A lower bound on the ¹D energy of In⁴³⁺ from three moments of the distance between electrons

In In⁴³⁺, N = 6 electrons move around a fixed nucleus of charge Z = 49. In atomic units their nonrelativistic Hamiltonian is H = Σ h_i + Σ 1/r_ij, with h = −½∇² − Z/r and the second sum over the 15 pairs. We bound E, the lowest energy with total spin S = 0, orbital angular momentum L = 2 and even parity, in the continuum and not just in a basis set. H conserves those and the z components of S and L, so we fix them all. States and levels of H always mean those of this sector. Working is shown rounded, but the final bounds have been verified in interval arithmetic from the exact integrals. Bounds on E are rounded outwards, and the windows between them come from the printed numbers. Some other working uses unrounded values, so its last digits may not match, and a number printed as zero may only be small.

Shells and pairs
The levels of h are −Z²/2n², which is −1200.5 for the K shell (1s) and −300.125 for the L shell (2s and 2p). Call everything orthogonal to them external, or X. There h ≥ −Z²/18 = −133.4. The lowest occupation of the shells is K²L⁴, with a one-electron energy of −(3/2)Z² = −3601.5. It has two ¹D terms, from the configurations A = 1s² 2s² 2p² and B = 1s² 2p⁴.

The mean of any function of r₁₂ in a pair state is a combination of the direct and exchange radial integrals F^k and G^k of its k-th Legendre component. For Z = 1 these are:
integral | r₁₂ | 1/r₁₂ | 1/r₁₂²
F⁰(1s,1s) | 35/16 | 5/8 | 2/3
F⁰(1s,2s) | 1007/162 | 17/81 | 0.09007
G⁰(1s,2s) | −896/19683 | 16/729 | 512/10935
F⁰(1s,2p) | 2549/486 | 59/243 | 0.08833
G¹(1s,2p) | −896/2187 | 112/2187 | 256/3645
F⁰(2s,2s) | 2167/256 | 77/512 | 4/105
F⁰(2s,2p) | 2001/256 | 83/512 | 17/420
G¹(2s,2p) | −837/256 | 45/512 | 3/56
F⁰(2p,2p) | 1815/256 | 93/512 | 11/210
F²(2p,2p) | −165/256 | 45/512 | 2/21

They scale as 1/Z, Z and Z². Here are the pair states at Z = 49, with the mean number of pairs that the ¹D terms have in each.
pair | number in A | number in B | integrals | ⟨r₁₂⟩ | ⟨1/r₁₂⟩ | ⟨1/r₁₂²⟩
1s² ¹S | 1 | 1 | F⁰ | 0.04464 | 30.62 | 1601
1s2s ¹S | 1 | 0 | F⁰ + G⁰ | 0.1259 | 11.36 | 328.7
1s2s ³S | 3 | 0 | F⁰ − G⁰ | 0.1278 | 9.209 | 103.8
1s2p ¹P° | 1 | 2 | F⁰ + (1/3)G¹ | 0.1043 | 12.73 | 268.3
1s2p ³P° | 3 | 6 | F⁰ − (1/3)G¹ | 0.1098 | 11.06 | 155.9
2s² ¹S | 1 | 0 | F⁰ | 0.1728 | 7.369 | 91.47
2s2p ¹P° | 1 | 0 | F⁰ + (1/3)G¹ | 0.1373 | 9.379 | 140.1
2s2p ³P° | 3 | 0 | F⁰ − (1/3)G¹ | 0.1818 | 6.508 | 54.31
2p² ¹S | 0 | 1/3 | F⁰ + (2/5)F² | 0.1394 | 10.62 | 217.2
2p² ³P | 0 | 3 | F⁰ − (1/5)F² | 0.1473 | 8.039 | 80.03
2p² ¹D | 1 | 8/3 | F⁰ + (1/25)F² | 0.1442 | 9.073 | 134.9
The pairs 2s² ¹S and 2p² ¹S have the same symmetry. The element between them, −G¹(2s,2p)/√3, is 0.03852 for r₁₂, −2.486 for 1/r₁₂ and −74.26 for 1/r₁₂². That is all that connects A and B, with a factor √3/3.

The upper bound
Summed over the pairs, the repulsion is 30.62 + 11.36 + 3·9.209 + 12.73 + 3·11.06 + 7.369 + 9.379 + 3·6.508 + 9.073 = 160.9 in A, likewise 174.3 in B, and −1.4 between them. The lower eigenvalue of that matrix is 160.7, so the hydrogenic state has the energy −3440.8. With Z − q in place of Z in its orbitals, it has −(3/2)(Z² − q²) + 3.280(Z − q). That is least at q = 1.09, and gives E ≤ −3442.5. Hydrogenic orbitals with the separate charges 48.7 for 1s, 47.4 for 2s and 46.4 for 2p, made orthogonal in order of n, give E ≤ −3443.5 from A alone.

A first lower bound
Bazley's inequality says that 1/r₁₂ ≥ Π(Π r₁₂ Π)⁻¹Π for any projector Π on pair states. For each pair we may choose Π according to where the other electrons are, since that commutes with everything that acts on the pair. Take Π to project on the KK, KL or LL pair states, whichever makes the number of K electrons 2. The resulting Hamiltonian conserves the occupation of the shells. With two K electrons, each pair within the K and L shells keeps a repulsion of 1/⟨r₁₂⟩. The exception is 2s² ¹S with 2p² ¹S, whose 2 × 2 matrix has to be inverted. That gives them 6.169 and 7.643, with −1.704 between them. All other pairs keep nothing.

In K²L⁴ the repulsion kept is 22.40 + 7.941 + 3·7.826 + 9.592 + 3·9.105 + 6.169 + 7.285 + 3·5.502 + 6.937 = 127.6 in A, likewise 137.6 in B, and −1.0 between them. The lower eigenvalue of that matrix is 127.5, which gives an energy of −3474.0. In K²L³X, the K and L electrons must have spin 1/2. Of such terms, 1s² 2s² 2p with 1s² 2p³ ²P° keeps the least repulsion, 22.40 + 7.941 + 3·7.826 + (1/2)·9.592 + (3/2)·9.105 + 6.169 + (1/2)·7.285 + (3/2)·5.502 = 90.3 in 1s² 2s² 2p, likewise 98.8 in 1s² 2p³, and −1.4 between them. The lower eigenvalue of that matrix is 90.1. In the same way, each other occupation that occurs in the sector has a floor under its energy.
occupation | one-electron energy ≥ | lowest term | repulsion kept | floor
K²L³X | −3434.8 | 1s² 2s² 2p with 1s² 2p³ ²P° | 90.1 | −3344.7
K²L²X² | −3268.0 | 1s² 2s² with 1s² 2p² ¹S | 59.6 | −3208.4
KL⁵ | −2701.1 | – | 0 | −2701.1
KL⁴X | −2534.4 | – | 0 | −2534.4
KL³X² | −2367.7 | – | 0 | −2367.7
L⁶ | −1800.8 | – | 0 | −1800.8
L⁵X | −1634.0 | – | 0 | −1634.0
L⁴X² | −1467.3 | – | 0 | −1467.3
Of the remaining occupations that symmetry doesn't rule out, K²LX³ has the lowest floor, −3063.2.
Every floor is higher, so E ≥ −3474.0.

Spending the spare energy
The other occupations have energy to spare, and we can trade it for more repulsion in the lowest one. Write V = 1/r₁₂, W = Π(Π r₁₂ Π)⁻¹Π and Q = 1 − Π. Bazley's inequality loses Δ = ΠVΠ − W. For any operator Y, expanding (1 − r₁₂Y)†V(1 − r₁₂Y) ≥ 0 gives V ≥ Y + Y† − Y†r₁₂Y. With Y = (1 − τ)W + τVΠ, that is V ≥ ΠVΠ − (1 − τ)²Δ + τ(QVΠ + ΠVQ). The last term takes the pair out of Π, and we remove it by completing a square with any κ > 0:
V ≥ ΠVΠ − (1 − τ)²Δ − τ²σ²/κ − κQ, where σ² = ΠV²Π − (ΠVΠ)².
The best τ is Δκ/(Δκ + σ²), which recovers τΔ. In return, a pair that is outside Π now attracts with strength κ. We use this only where the other electrons' shells are those of K²L⁴ less a pair in Π, with its own κ and τ for KK, KL and LL pairs, and keep Bazley's inequality elsewhere.

For example, 1s2p ³P° has Δ = 11.06 − 1/0.1098 = 1.96 and σ² = 155.9 − 11.06² = 33.5. For small κ a class of pairs recovers about κΔ²/σ². Summed over the pairs:
pairs | Δ | σ² | Δ²/σ² in A
KK | 8.22 | 663 | 0.10
KL | 16.6 in A, 18.0 in B | 463 in A, 413 in B | 0.59
LL | 8.45 in A, 10.4 in B, −0.452 between | 172 in A, 219 in B, −17.0 between | 0.42

Each other occupation pays for every pair whose removal leaves the same shells as removing a pair from K²L⁴. Its spare energy, the height of its floor above −3474.0, has to cover both that payment and the gain in the bound.
occupation | spare energy | payment
K²L³X | 129.3 | 2κ_KL + 3κ_LL
K²L²X² | 265.5 | κ_LL
KL⁵ | 772.8 | 5κ_KK + 10κ_KL
KL⁴X | 939.6 | κ_KK + 4κ_KL
KL³X² | 1106 | κ_KL
L⁶ | 1673 | 15κ_KK
L⁵X | 1840 | 5κ_KK
L⁴X² | 2007 | κ_KK

The occupation with the least to spare for each payment is K²L³X. A unit of its spare energy buys at first 0.59/2 = 0.30 from KL pairs or 0.42/3 = 0.14 from LL pairs. It pays nothing for KK pairs, so only the other occupations limit κ_KK. We optimize the prices in several forms, to two digits, and note which occupation has the least left over.
form | κ_KK | κ_KL | κ_LL | least left over | gain
all equal | 23 | 23 | 23 | K²L³X | 13.8
only KK pairs | 110 | 0 | 0 | L⁶ | 4.7
only KK and KL pairs | 51 | 50 | 0 | KL⁵ | 13.8
only KK and LL pairs | 110 | 0 | 39 | K²L³X | 10.3
all free | 89 | 31 | 16 | KL⁵ | 16.8

The proof
KK pairs: σ²/κ is 663/89 = 7.45, so take τ = 0.52 ≈ 8.22/(8.22 + 7.45). The loss is 0.48²·8.22 + 0.52²·7.45 = 3.91.
KL pairs: σ²/κ is 463/31 = 15.0, so take τ = 0.53 ≈ 16.6/(16.6 + 15.0). The loss is 0.47²·16.6 + 0.53²·15.0 = 7.86 in A, 7.73 in B.
LL pairs: σ²/κ is 172/16 = 10.7, so take τ = 0.44 ≈ 8.45/(8.45 + 10.7). The loss is 0.56²·8.45 + 0.44²·10.7 = 4.73 in A, 5.93 in B, −0.348 between.
So K²L⁴ keeps a repulsion of 144.4 in A, 156.7 in B and −1.1 between them, with the lower eigenvalue 144.3, for an energy of −3457.2. After paying, the lowest other floors are −2701.1 − 5·89 − 10·31 = −3456.1 for KL⁵, −3344.7 − 2·31 − 3·16 = −3454.7 for K²L³X and −3208.4 − 16 = −3224.4 for K²L²X².

Result
−3457.3 ≤ E ≤ −3443.5. The window of 13.8 is 8.6% of the hydrogenic state's repulsion, where Bazley's inequality alone left 30.5.